Building Bazley's bound for ¹Σ⁺, ³Σ⁺ and ³Π in OBe¹⁰⁺ at R = 1.25 bohr

Two electrons move in the continuum around fixed nuclei: O and Be are a distance R apart, where R = 1.25. In atomic units Ĥ = h₁ + h₂ + 1/r₁₂, with h = −∇²/2 − 8/r_O − 4/r_Be. Energies omit the nuclear repulsion, 32/1.25 = 25.6. The point group is C∞v, of whose rotations about the z axis only multiples of 45° are used to sort the states. In each of the sectors ¹Σ⁺ (totally symmetric), ³Σ⁺ and ³Π (transforming like x), the levels are E₀ ≤ E₁ ≤ …, with each multiplet counted once. Which configurations carry the lower bound on E₀?

Bounds are rounded outwards (lower ones down, upper ones up). Gaps and percentages come from the printed numbers.

The states of h below −4.7 are counted by the eigenvalues above 1 of its Birman–Schwinger kernel. Expanding that in 1300 Sturmians, with a bound on the rest, shows that eigenvalue number 19 is at most 0.961, so there are only 18: 8×σ + 4×π + δ. Gaussian orbitals |i⟩ approximate those, and π + 3×σ more, marked °, allow for correlation. Bounds on their residuals prove h ≥ Σ eᵢ|i⟩⟨i| − 4.7(1 − P), where P projects on all 23. These are the main ones used below, with their radius about the centre of charge, their mean inverse distance from each kind of centre (which shows where they sit) and their e:

orbital | √⟨r²⟩ | ⟨1/r_O⟩ | ⟨1/r_Be⟩ | e
1σ | 0.467 | 8.00 | 0.80 | −35.207
2σ | 0.829 | 0.99 | 3.58 | −14.769
3σ | 0.697 | 1.90 | 1.76 | −11.419
1π | 0.753 | 2.00 | 0.81 | −11.108
4σ | 0.99 | 2.07 | 0.62 | −10.450
2π | 1.1 | 0.99 | 1.22 | −7.476
5σ | 1.4 | 0.82 | 1.03 | −6.622
3π | 1.6 | 0.96 | 0.57 | −5.665
8σ | 1.8 | 0.97 | 0.45 | −5.275
4π | 1.5 | 0.83 | 0.91 | −4.912
5π° | 0.88 | 3.71 | 0.75 | −1.803
9σ° | 0.91 | 3.00 | 3.45 | −0.929
10σ° | 1.0 | 4.11 | 2.20 | 0.318
11σ° | 0.95 | 5.31 | 3.06 | 1.152

Without repulsion a configuration has its bare energy, the sum of its e. A state with an electron outside P is only known to lie above −35.207 − 4.7 = −39.907, a ceiling on every bound from these orbitals. Bazley's projection restores part of the repulsion: by Cauchy–Schwarz, 1/r₁₂ is at least the operator that is (Q r₁₂ Q)⁻¹ on a set Q of configurations and 0 elsewhere, so that replacement lowers every level. A bound is set either by an eigenvalue of the matrix inside Q or by something left outside. Q starts from the lowest configuration. Each later step adds the lowest one outside if that holds the bound down, and otherwise the one that gains most at that step. The first few give a certificate: with their bare energies D on a diagonal and a rounded matrix M ≥ Q r₁₂ Q, completing squares in D + M⁻¹ − x leaves as many negative ones as there are eigenvalues below x. That is done with the exact M⁻¹ and shown rounded, without terms under 0.0005, and rounding M and x can leave it a little below the table's row for the same configurations. The conclusions use each table's last row, and not these short certificates.

¹Σ⁺ has 11·12/2 (σ⊗σ) + 5·6/2 (π⊗π) + 1·2/2 (δ⊗δ) = 82 configurations. From above, 128 correlated Gaussians give −65.5658, which leaves 4.8482 to recover from bare (1σ)².

added to Q | its bare energy | bound set by | E₀ ≥ | recovered
(1σ)² | −35.207 − 35.207 = −70.414 | Q's matrix | −66.759 | 75.4%
1σ 4σ | −35.207 − 10.450 = −45.657 | Q's matrix | −66.688 | 76.9%
1σ 11σ° | −35.207 + 1.152 = −34.055 | Q's matrix | −66.636 | 77.9%
1σ 10σ° | −35.207 + 0.318 = −34.889 | Q's matrix | −66.549 | 79.7%
1σ 8σ | −35.207 − 5.275 = −40.482 | Q's matrix | −66.462 | 81.5%
1σ 3σ | −35.207 − 11.419 = −46.626 | Q's matrix | −66.421 | 82.4%
1σ 9σ° | −35.207 − 0.929 = −36.136 | Q's matrix | −66.402 | 82.8%
all 82 |  | Q's matrix | −66.088 | 89.2%

For the first three, with x = −66.643:

rows of M | rows of M⁻¹, to four decimals | diagonal of D + M⁻¹ − x
0.274  −0.062  −0.052 | 3.7802  0.3628  0.2556 | 0.0092
−0.062  0.696  −0.071 | 0.3628  1.4837  0.1428 | 22.4697
−0.052  −0.071  0.870 | 0.2556  0.1428  1.1764 | 33.7644

The quadratic form is about 33.764(v₃ + 0.008v₁ + 0.004v₂)² + 22.469(v₂ + 0.016v₁)² + 0.0015v₁². Outside Q nothing is below 1σ 2σ at −49.976, so E₀ ≥ −66.643, against the table's −66.636.

³Σ⁺ has 11·10/2 (σ⊗σ) + 5·4/2 (π⊗π) = 65 configurations. From above, 256 correlated Gaussians give −49.0384, which leaves 0.9376 to recover from bare 1σ 2σ.

added to Q | its bare energy | bound set by | E₀ ≥ | recovered
1σ 2σ | −35.207 − 14.769 = −49.976 | Q's matrix | −49.119 | 91.4%
1σ 3σ | −35.207 − 11.419 = −46.626 | Q's matrix | −49.083 | 95.2%
1σ 5σ | −35.207 − 6.622 = −41.829 | Q's matrix | −49.075 | 96.1%
2σ 3σ | −14.769 − 11.419 = −26.188 | Q's matrix | −49.073 | 96.3%
2σ 4σ | −14.769 − 10.450 = −25.219 | Q's matrix | −49.071 | 96.5%
2σ 10σ° | −14.769 + 0.318 = −14.451 | Q's matrix | −49.069 | 96.7%
1σ 9σ° | −35.207 − 0.929 = −36.136 | Q's matrix | −49.068 | 96.8%
all 65 |  | Q's matrix | −49.060 | 97.7%

For the first three, with x = −49.077:

rows of M | rows of M⁻¹, to four decimals | diagonal of D + M⁻¹ − x
1.167  −0.239  −0.123 | 0.9205  0.2717  0.0759 | 0.0215
−0.239  0.812  −0.008 | 0.2717  1.3118  0.0289 | 3.7628
−0.123  −0.008  1.521 | 0.0759  0.0289  0.6637 | 7.9117

The quadratic form is about 7.912(v₃ + 0.010v₁ + 0.004v₂)² + 3.763(v₂ + 0.072v₁)² + 0.0012v₁². Outside Q nothing is below 1σ 4σ at −45.657, so E₀ ≥ −49.077, against the table's −49.075.

³Π has 11·5 (σ⊗π) + 5·1 (π⊗δ) = 60 configurations. From above, 128 correlated Gaussians give −44.5791, which leaves 1.7359 to recover from bare 1σ 1π.

added to Q | its bare energy | bound set by | E₀ ≥ | recovered
1σ 1π | −35.207 − 11.108 = −46.315 | Q's matrix | −44.825 | 85.8%
1σ 3π | −35.207 − 5.665 = −40.872 | Q's matrix | −44.787 | 88.0%
1σ 5π° | −35.207 − 1.803 = −37.010 | Q's matrix | −44.731 | 91.2%
1σ 2π | −35.207 − 7.476 = −42.683 | Q's matrix | −44.695 | 93.3%
1σ 4π | −35.207 − 4.912 = −40.119 | Q's matrix | −44.686 | 93.8%
1π 4σ | −11.108 − 10.450 = −21.558 | Q's matrix | −44.679 | 94.2%
4σ 5π° | −10.450 − 1.803 = −12.253 | Q's matrix | −44.674 | 94.5%
all 60 |  | Q's matrix | −44.633 | 96.9%

For the first three, with x = −44.735:

rows of M | rows of M⁻¹, to four decimals | diagonal of D + M⁻¹ − x
0.672  −0.165  −0.100 | 1.6096  0.2691  0.3724 | 0.0296
−0.165  1.377  −0.282 | 0.2691  0.8437  0.4164 | 4.7067
−0.100  −0.282  0.636 | 0.3724  0.4164  1.8155 | 9.5405

The quadratic form is about 9.541(v₃ + 0.039v₁ + 0.044v₂)² + 4.689(v₂ + 0.054v₁)² + 0.0014v₁². Outside Q nothing is below 1σ 2π at −42.683, so E₀ ≥ −44.735, against the table's −44.731.

Taking out of the full Q every configuration with an orbital of one symmetry lowers the bounds by:

orbitals | ¹Σ⁺ | ³Σ⁺ | ³Π
σ | 4.326 (to bare (1σ)²) | 0.916 (to bare 1σ 2σ) | 1.682 (to bare 1σ 1π)
π | 0.091 | 0.001 | 1.682 (to bare 1σ 1π)
δ | under 0.001 | unused | 0.004

The full bounds took 8.8 s. In the vector that attains each (uncertified), the slack comes from the projected repulsion and from replacing h by e. Those two parts reach from the unrounded bound up to that vector's own true energy, and so need not add up to the gap to the Gaussians' upper bound. That gap is also given relative to the ionization energy (the ion's ground energy, from a separate trial function, less this level's upper bound: −35.204 + 65.565 = 30.361 for ¹Σ⁺, −35.204 + 49.038 = 13.834 for ³Σ⁺, −35.204 + 44.579 = 9.375 for ³Π).

sector | leading weights | true − projected repulsion | ⟨h₁ + h₂⟩ − bare | gap
¹Σ⁺ | (1σ)² 0.997, 1σ 4σ 0.00070, 1σ 3σ 0.00048 | 4.7722 − 4.2498 = 0.5224 | 0.0255 | 0.5222 (1.7%)
³Σ⁺ | 1σ 2σ 0.993, 1σ 3σ 0.0062, 1σ 5σ 0.00011 | 0.9029 − 0.8938 = 0.0091 | 0.0140 | 0.0216 (0.16%)
³Π | 1σ 1π 0.986, 1σ 2π 0.0072, 1σ 3π 0.0034 | 1.6609 − 1.6125 = 0.0484 | 0.0280 | 0.0539 (0.57%)